Local energies of the spin-1 Ising–Heisenberg two-leg ladder with a field along z

Each cell n ∈ ℤ has spins aₙ and bₙ of length 1 (ħ = 1), and

H = Σₙ [−aᶻₙaᶻₙ₊₁ − bᶻₙbᶻₙ₊₁ + 2 aₙ·bₙ − 2 (aᶻₙ + bᶻₙ)].

Bound the ground-state energy per cell, e, by Barta's inequality with Jastrow functions.

Bounds are rounded outwards (lower ones down, upper ones and ⟨H⟩ up), but a fraction's decimal after ≈ is rounded to the nearest. Gaps come from the printed bounds.

Turning every aₙ by π about z leaves no positive off-diagonal element. The ground state is then nonnegative, so for any ψ > 0, e is an average of the local energy Hψ/ψ per cell over configurations, and at least its minimum. For spins of length s and z component m, put ψ = φ Π √binomial(2s, s + m). A step from m to m ± 1 then contributes s ∓ m in place of a square root. A pattern lists the sites in the order a₁, b₁, a₂, … and repeats. In patterns, +, 0 and − are m = 1, 0 and −1.

For φ = 1 the local energy is −4 on ++, −5 on +0, −8 on +−, −2 on 00 and −6 on +0+−, and a search of all patterns finds nothing lower than −8.

For φ = Πₙ u^((aᶻₙ)² + (bᶻₙ)²), lowering aᶻₙ and raising bᶻₙ multiplies φ by u^(−2aᶻₙ + 2bᶻₙ + 2) (with the values before the move).

pattern | local energy | at u = 5/3
++ | −4 | −4.0000
+0 | −5 | −5.0000
+− | −4 − 4u⁻² | −5.4400
00 | −2u² | −5.5556

Each piece of the local energy depends on at most three consecutive spins, so a configuration is a path through overlapping words, and the lowest is a cycle. The table shows a few, including the lowest from a search of them all, the pattern 00, so e ≥ −50/9 ≈ −5.5556.

For φ = Πₙ u^((aᶻₙ)² + (bᶻₙ)²) v^(aᶻₙbᶻₙ) w^(bᶻₙaᶻₙ₊₁), lowering aᶻₙ and raising bᶻₙ multiplies φ by u^(−2aᶻₙ + 2bᶻₙ + 2) v^(aᶻₙ − bᶻₙ − 1) w^(−bᶻₙ₋₁ + aᶻₙ₊₁).

pattern | local energy | at u = 4/3, v = 3/4, w = 5/7
++ | −4 | −4.0000
+0 | −3 − 2w | −4.4286
+− | −4 − 4u⁻²vw² | −4.8610
00 | −2u²v⁻¹ | −4.7407
+00+ | −2 − 2w⁻¹ | −4.8000
+−00 | −1 − 2u⁻²v − 0.5(u²v⁻¹w⁻² + u²v⁻¹w²) | −4.7714

With words of four spins, the search finds no cycle below the pattern +−, so e ≥ −3811/784 ≈ −4.8610.

A matrix-product state of bond dimension 16 gives e ≤ −4.680. Each row below optimizes one factor for every product of z components of its type, but for the conserved total, whose factor affects only ⟨H⟩ and is tuned for that. Distances count places in the order above. The factors printed above were simplified, so a row of the same type can do better. A gap is the distance to −4.680 as a fraction of |e| ≈ 4.680.

products | factors | e ≥ | gap | some lowest patterns | ⟨H⟩ in ψ | time without ⟨H⟩
one site | 3 | −5.465 | 17% | +−, 00, −+ | −3.999 | 0.01 s
pairs, distance ≤ 1 | 5 | −4.834 | 3.3% | +−, −+, +00+ | −3.998 | 0.03 s
pairs, distance ≤ 2 | 7 | −4.834 | 3.3% | +−, −+, +00+ | −3.999 | 0.01 s
pairs, distance ≤ 3 | 9 | −4.789 | 2.3% | +−, −+, +00+ | −3.999 | 0.08 s
degree ≤ 4, distance ≤ 1 | 11 | −4.791 | 2.4% | +−, 00, −+ | −3.998 | 0.02 s
degree ≤ 4, distance ≤ 2 | 27 | −4.789 | 2.3% | +−, 00, −+ | −3.999 | 0.05 s

So local energies and that state give −4.789 ≤ e ≤ −4.680. The lower bound comes from the optimized factors of the row “degree ≤ 4, distance ≤ 2”, by a separate certificate that is not printed. For comparison, locally translation-invariant density matrices on six spins give e ≥ −4.713 (1 s), a gap of 0.033, which is 3.3 times narrower than the 0.109 of local energies. Altogether, with those density matrices, −4.713 ≤ e ≤ −4.680.